A band-filling lower bound for the attractive Hubbard model on the pyrochlore lattice at n = 1/2

Spin-½ electrons move on an infinite three-dimensional lattice with sites A, B, C and D in each cell. Each cell's bonds, with the far end's cell offset in brackets, are A–B, A–C, A–D, B–C, B–D, C–D, B–A(1,0,0), C–A(0,1,0), D–A(0,0,1), B–D(1,0,−1), B–C(1,−1,0), C–D(0,1,−1). Each site has six bonds.

  H = −Σ_bonds t T_ij + Σ_sites U d_i,

with T_ij = Σ_σ (c†_iσ c_jσ + h.c.), n_i = n_i↑ + n_i↓ and d_i = n_i↑ n_i↓. Here t = 1 and U = −3. There are n = 1/2 electrons per site, or 2 per cell, and e is the ground-state energy per site. How well does Pauli's principle for the Hubbard operators bound e?

Bounds are rounded outwards (lower ones down, upper ones up). Gaps and percentages come from the printed numbers.

All sites are equivalent, so a ground state averaged over lattice symmetries and spin rotations has ⟨n_iσ⟩ = 1/4. Split c_σ into ξ_σ = c_σ(1 − n_−σ) and η_σ = c_σ n_−σ. Their mean anticommutators are 3/4 and 1/4, with no cross term. On a site Σ_σ η†η = 2d and ξ†η = 0, so for any μ and λ, H − μN is a quadratic form in (ξ, η). Each level ε of the hopping matrix gives it the block [[ε − μ, ε − λ], [ε − λ, ε − μ − 1.5]]. Since 0 ≤ A†A ≤ {A, A†} for any sum A of these operators, the matching block of occupations lies between 0 and diag(3/4, 1/4). Its least energy f is the sum of the negative eigenvalues of that diagonal matrix times the form's block. They solve E² − τE + D = 0, with τ the product's trace and D its determinant. With both spins,
  e ≥ 0.5μ + 2 avg f(ε),
where avg is the mean over the levels.

At wave vector k the levels solve ε⁴ − (12 + 2 cos k₁ + 2 cos k₂ + 2 cos k₃ + 2 cos(k₁ − k₃) + 2 cos(k₁ − k₂) + 2 cos(k₂ − k₃))ε² + (16 + 8 cos k₁ + 8 cos k₂ + 8 cos k₃ + 8 cos(k₁ − k₃) + 8 cos(k₁ − k₂) + 8 cos(k₂ − k₃))ε − 8 cos k₁ − 8 cos k₂ − 8 cos k₃ − 8 cos(k₁ − k₃) − 8 cos(k₁ − k₂) − 8 cos(k₂ − k₃) = 0. Let w sum the products of t over the walks of j steps from A to each site. By j:
    1: 1 on B(−1,0,0), C(0,−1,0), D(0,0,−1), B, C, D. Σw² = 6.
    2: 6 on A; 2 on 6 sites; 1 on 18 sites. Σw² = 78.
    3: 13 on 6 sites; 12 on A; 4 on 18 sites; 2 on 6 sites; 1 on 42 sites. Σw² = 1512.
    4: 78 on A; 50 on 6 sites; 25 on 12 sites; 24 on 6 sites; 12 on 6 sites; 8 on 12 sites; 7 on 24 sites; 6 on 6 sites; 2 on 24 sites; 1 on 54 sites. Σw² = 35214.
    5: 300 on A; 252 on 6 sites; 126 on 12 sites; 120 on 6 sites; 80 on 6 sites; 56 on 12 sites; 48 on 24 sites; 41 on 6 sites; 20 on 6 sites; 18 on 12 sites; 16 on 6 sites; 10 on 24 sites; 9 on 24 sites; 8 on 6 sites; 4 on 18 sites; 2 on 66 sites; 1 on 42 sites. Σw² = 902496.
    6: 1512 on A; 1176 on 6 sites; 682 on 12 sites; 641 on 6 sites; 460 on 6 sites; 348 on 12 sites; 291 on 24 sites; 242 on 6 sites; 156 on 6 sites; 140 on 12 sites; 120 on 6 sites; 83 on 12 sites; 80 on 12 sites; 72 on 24 sites; 62 on 6 sites; 44 on 18 sites; 25 on 24 sites; 24 on 12 sites; 22 on 6 sites; 21 on 24 sites; 14 on 12 sites; 12 on 24 sites; 10 on 6 sites; 6 on 26 sites; 3 on 48 sites; 2 on 54 sites; 1 on 54 sites. Σw² = 24590208.
The moment M_j = avg ε^j is (−1)^j w at the start, and M_2j = Σw². These and longer walks give M_1 = 0, M_2 = 6, M_3 = −12, M_4 = 78, M_5 = −300, M_6 = 1512, M_7 = −7056 and M_8 = 35214.

A site's |t| add up to 6, so x = ε/6 lies in [−1, 1], and any polynomial p(x) ≤ f there gives a bound. It suffices that p ≤ 0, p ≤ τ and p² − τp + D ≥ 0, which exact root isolation confirms. The mean of x^j is M_j/6^j.
  μ = −1.9, λ = −1: τ = ε + 1.525, D = 0.05625ε − 0.045, p = −3.152x² + 1.504x − 0.18, and −0.95 + 2(−0.18 − 3.152 × 1/6) gives e ≥ −2.3607.
  μ = −2.9, λ = −2.1: τ = ε + 2.525, D = 0.01875ε − 0.065625, p = −1.216x⁴ + 1.952x³ − 1.129x² + 0.306x − 0.042, and −1.45 + 2(−0.042 − 1.129 × 1/6 + 1.952 × (−1/18) − 1.216 × 13/216) gives e ≥ −2.2736.
  μ = −2.4, λ = −1.5: τ = ε + 2.025, D = 0.05625ε − 0.016875, p = −11.805x⁶ − 21.248x⁵ − 3.45x⁴ + 8.915x³ − 1.26x² − 0.07x − 0.022, and −1.2 + 2(−0.022 − 1.26 × 1/6 + 8.915 × (−1/18) − 3.45 × 13/216 − 21.248 × (−25/648) − 11.805 × 7/216) gives e ≥ −2.1955.
For the last, with each entry rounded from its exact value:
ε | τ | D | roots | f | p
−6 | −3.975 | −0.354 | −4.062, 0.087 | −4.062 | −4.134
−4.5 | −2.475 | −0.270 | −2.580, 0.105 | −2.580 | −2.590
−3 | −0.975 | −0.186 | −1.138, 0.163 | −1.138 | −1.152
−1.5 | 0.525 | −0.101 | −0.150, 0.675 | −0.150 | −0.218
0 | 2.025 | −0.017 | −0.008, 2.033 | −0.008 | −0.022
1.5 | 3.525 | 0.068 | 0.019, 3.506 | 0 | −0.016
3 | 5.025 | 0.152 | 0.030, 4.995 | 0 | −0.322
4.5 | 6.525 | 0.236 | 0.036, 6.489 | 0 | −5.257
6 | 8.025 | 0.321 | 0.040, 7.985 | 0 | −28.940

Upper bounds come from trial states. Uncorrelated sites, filled at random so as to minimize just the on-site terms, have energy −0.75. A Hartree–Fock state with no appreciable local spins and about equal densities on all sites gives e ≤ −2.0815. Separate rods holding 17/24 of the bonds, in matrix-product states of bond dimension 50, give e ≤ −1.8739. A gap is the distance from a lower bound to −2.0815, relative to the energy −0.75 + 2.0815 = 1.3315 gained over the uncorrelated sites.

Higher degrees use longer walks:
highest degree allowed | μ | λ | lower bound | gap | seconds
2 | −1.9 | −1 | −2.3607 | 21% | 0.3
4 | −2.9 | −2.1 | −2.2736 | 14% | 0.2
6 | −2.4 | −1.5 | −2.1955 | 8.6% | 0.3
8 | −2.51 | −1.68 | −2.1833 | 7.6% | 0.4
12 | −2.44 | −1.62 | −2.1731 | 6.9% | 0.5
16 | −2.46 | −1.64 | −2.1701 | 6.7% | 0.6
24 | −2.45 | −1.62 | −2.1677 | 6.5% | 2

Bounding the two parts of H separately gives −1.9027 for the free band (at degree 24) and −0.75 for the on-site term, or −2.6527 together, a gap of 43%. The table's last row closes 85% of that. With λ = μ, so that no multiple of ξ†η = 0 is added to H − μ Σ c†c, degree 24 gives −2.5257 in place of −2.1677.

Anderson's bound instead spreads one cell of H − μN over equivalent terms of an operator h on the sites A001 B001 C001 D001 D010 A011, numbered from 1, and takes its lowest level over all particle numbers. Sites are named by position, so B100 is site B of cell (1,0,0). The best weights, at μ = −2.34, round to
  h = −0.58(T_12 + T_14 + T_24)/3 − 6.43(T_13 + T_23 + T_34)/3 − 5.22(T_35 + T_36)/2 + 0.23 T_56 − 12 d_3 − 0.59(n_1 + n_2 + n_4)/3 + 9.49 n_3 + 0.46(n_5 + n_6)/2.
With 0, 1, 2, … electrons the lowest levels are about 0.00, −2.47, −5.534, −5.538, −5.541, −5.544, −5.548, −5.548, −5.548, −5.548, −5.548, 2.59, 6.72. The proved minimum gives e ≥ [−5.5479 − 2.34 × 2]/4 ≥ −2.5570. A separate certificate, not shown, has less rounded coefficients, and its own minimum over all particle numbers gives −2.5539.
Below, U varies, and new upper bounds are from mean-field states.
U | separate parts | degree 24 | cluster | upper bound
−0.75 | −2.0902 | −1.9551 | −2.3581 | −1.9409
−1.5 | −2.2777 | −2.0166 | −2.4156 | −1.9877
−3 | −2.6527 | −2.1677 | −2.5539 | −2.0815
−6 | −3.4027 | −2.5636 | −2.9136 | −2.3369
−12 | −4.9027 | −3.6293 | −3.8576 | −3.4189
The cluster never beats the degree-24 bound here.

Result: −2.1677 ≤ e ≤ −2.0815, a gap of 6.5%. The lower bound comes from band filling at degree 24, by a separate certificate that is not shown.